Barta's bound for the Heisenberg model on an 18-site fragment of the honeycomb lattice

For 18 spins 1/2, H = Σ Sᵢ·Sⱼ over 17 bonds: 1–2, 2–5, 3–4, 3–8, 5–6, 6–9, 7–8, 7–10, 9–10, 9–12, 10–13, 11–12, 11–16, 13–14, 14–17, 15–16, 17–18. Bound the lowest energy E with total Sᶻ = 0, and the step from E to the lowest energy with Sᶻ = 1.

Bounds are rounded outwards (lower ones down, upper ones up) unless marked “about”. Errors and the step's range come from the printed bounds.

Rotating the sublattice {1,3,5,7,9,11,13,15,17} by π about z (Marshall) makes every exchange element −1/2, so E ≥ min Hψ/ψ for any ψ > 0 on the 48,620 configurations with 9 spins down. By Lieb–Mattis the ground state has spin (9 − 9)/2 = 0, so E is its energy. If a counts antiparallel bonds, ψ = 1 has Hψ/ψ = 4.25 − a. As a is at most 17 and averages 17×2×9×9/(18×17) = 9, −12.75 ≤ E ≤ −4.750.

Take ψ = tᵃ with t = 1.38. Exchanging an antiparallel bond's spins adds −½t^(the change in a) to the diagonal energy. The worst configuration at each a:
a | configurations | down spins of the worst | Hψ/ψ
17 | 2 | {1,3,5,7,9,11,13,15,17} | −4.25 − ½(4t⁻¹ + 8t⁻² + 4t⁻³ + t⁻⁴) ≥ −8.699
16 | 16 | {2,3,6,7,9,11,13,15,17} | −3.75 − ½(1 + 5t⁻¹ + 8t⁻² + 2t⁻³) ≥ −8.543
15 | 112 | {1,3,6,7,9,11,13,15,17} | −3.25 − ½(t² + t + 4t⁻¹ + 7t⁻² + 2t⁻³) ≥ −8.560
14 | 480 | {1,3,5,7,9,10,11,15,17} | −2.75 − ½(t³ + 2 + 6t⁻¹ + 5t⁻²) ≥ −8.551
13 | 1424 | {1,4,5,7,9,10,11,15,17} | −2.25 − ½(t³ + t² + t + 1 + 5t⁻¹ + 4t⁻²) ≥ −8.569
12 | 3264 | {2,3,5,7,10,11,13,15,17} | −1.75 − ½(t⁴ + t² + t + 3 + 3t⁻¹ + 3t⁻²) ≥ −8.581
11 | 6028 | {2,4,5,7,10,11,13,15,17} | −1.25 − ½(t⁴ + 2t² + 2t + 2 + 2t⁻¹ + 2t⁻²) ≥ −8.598
10 | 8328 | {2,3,6,8,9,12,14,15,17} | −0.75 − ½(t⁴ + 3t² + 3t + 1 + t⁻¹ + t⁻²) ≥ −8.615
9 | 9268 | {1,3,6,8,9,12,14,15,17} | −0.25 − ½(t⁴ + 4t² + 4t) ≥ −8.633
8 | 8352 | {2,4,5,7,10,11,13,14,16} | 0.25 − ½(t⁴ + 4t² + 3t) ≥ −7.443
7 | 6032 | {1,2,3,5,8,11,12,13,14} | 0.75 − ½(2t³ + 4t² + t) ≥ −6.377
6 | 3296 | {1,2,3,4,9…13} | 1.25 − ½(2t³ + 4t²) ≥ −5.187
5 | 1440 | {1,2,5,7,8,10,13,15,16} | 1.75 − ½(t⁴ + 4t²) ≥ −3.873
4 | 464 | {1,2,3,4,7,8,9,10,12} | 2.25 − ½(2t³ + 2t²) ≥ −2.283
3 | 112 | {1…6,8,9,12} | 2.75 − ½(t⁴ + 2t²) ≥ −0.968
1 | 2 | {1,2,5,6,9,11,12,15,16} | 3.75 − ½(t⁴) ≥ 1.936
So E ≥ −8.699. Raising t worsens the row a = 9, and lowering it a = 17. Numerically, those values of a hold 0.62% and 3.5% of the true state's weight.

For comparison, H is the sum of the stars of 1, 2 and 3 bonds around {1,3,5,7,9,11,13,15,17}, with the minima −(1 + 2)/4, −(2 + 2)/4 and −(3 + 2)/4, so E ≥ −2×0.75 − 6×1 − 1.25 = −8.75.

The eigenvector certifies −7.76466 ≤ E ≤ −7.76465. Barta's and Rayleigh's bounds, each optimized, with parameters counted after symmetry and errors relative to that upper end:
  tᵃ (1 parameter, 0.1 s): −8.678 (12%) and −7.183 (7.5%)
  a factor per bond (5 parameters, 0.2 s): −8.329 (7.3%) and −7.503 (3.4%)
  + pairs at distance 2 (10 parameters, 0.4 s): −8.273 (6.5%) and −7.606 (2.0%)
  + all pairs (30 parameters, 1 s): −7.898 (1.7%) and −7.7603 (0.056%)
Rayleigh's best t is about 1.785, and at its unrounded value Barta's bound is about −15.3.

With 8 spins down, such functions give [−7.688, −7.5292]. So by them alone the singlet–triplet gap lies between −7.688 + 7.7603 = 0.0723 and −7.5292 + 7.898 = 0.3688. That sector's eigenvector certifies [−7.53508, −7.53507], and the two eigenvectors narrow the difference to [0.22957, 0.22959].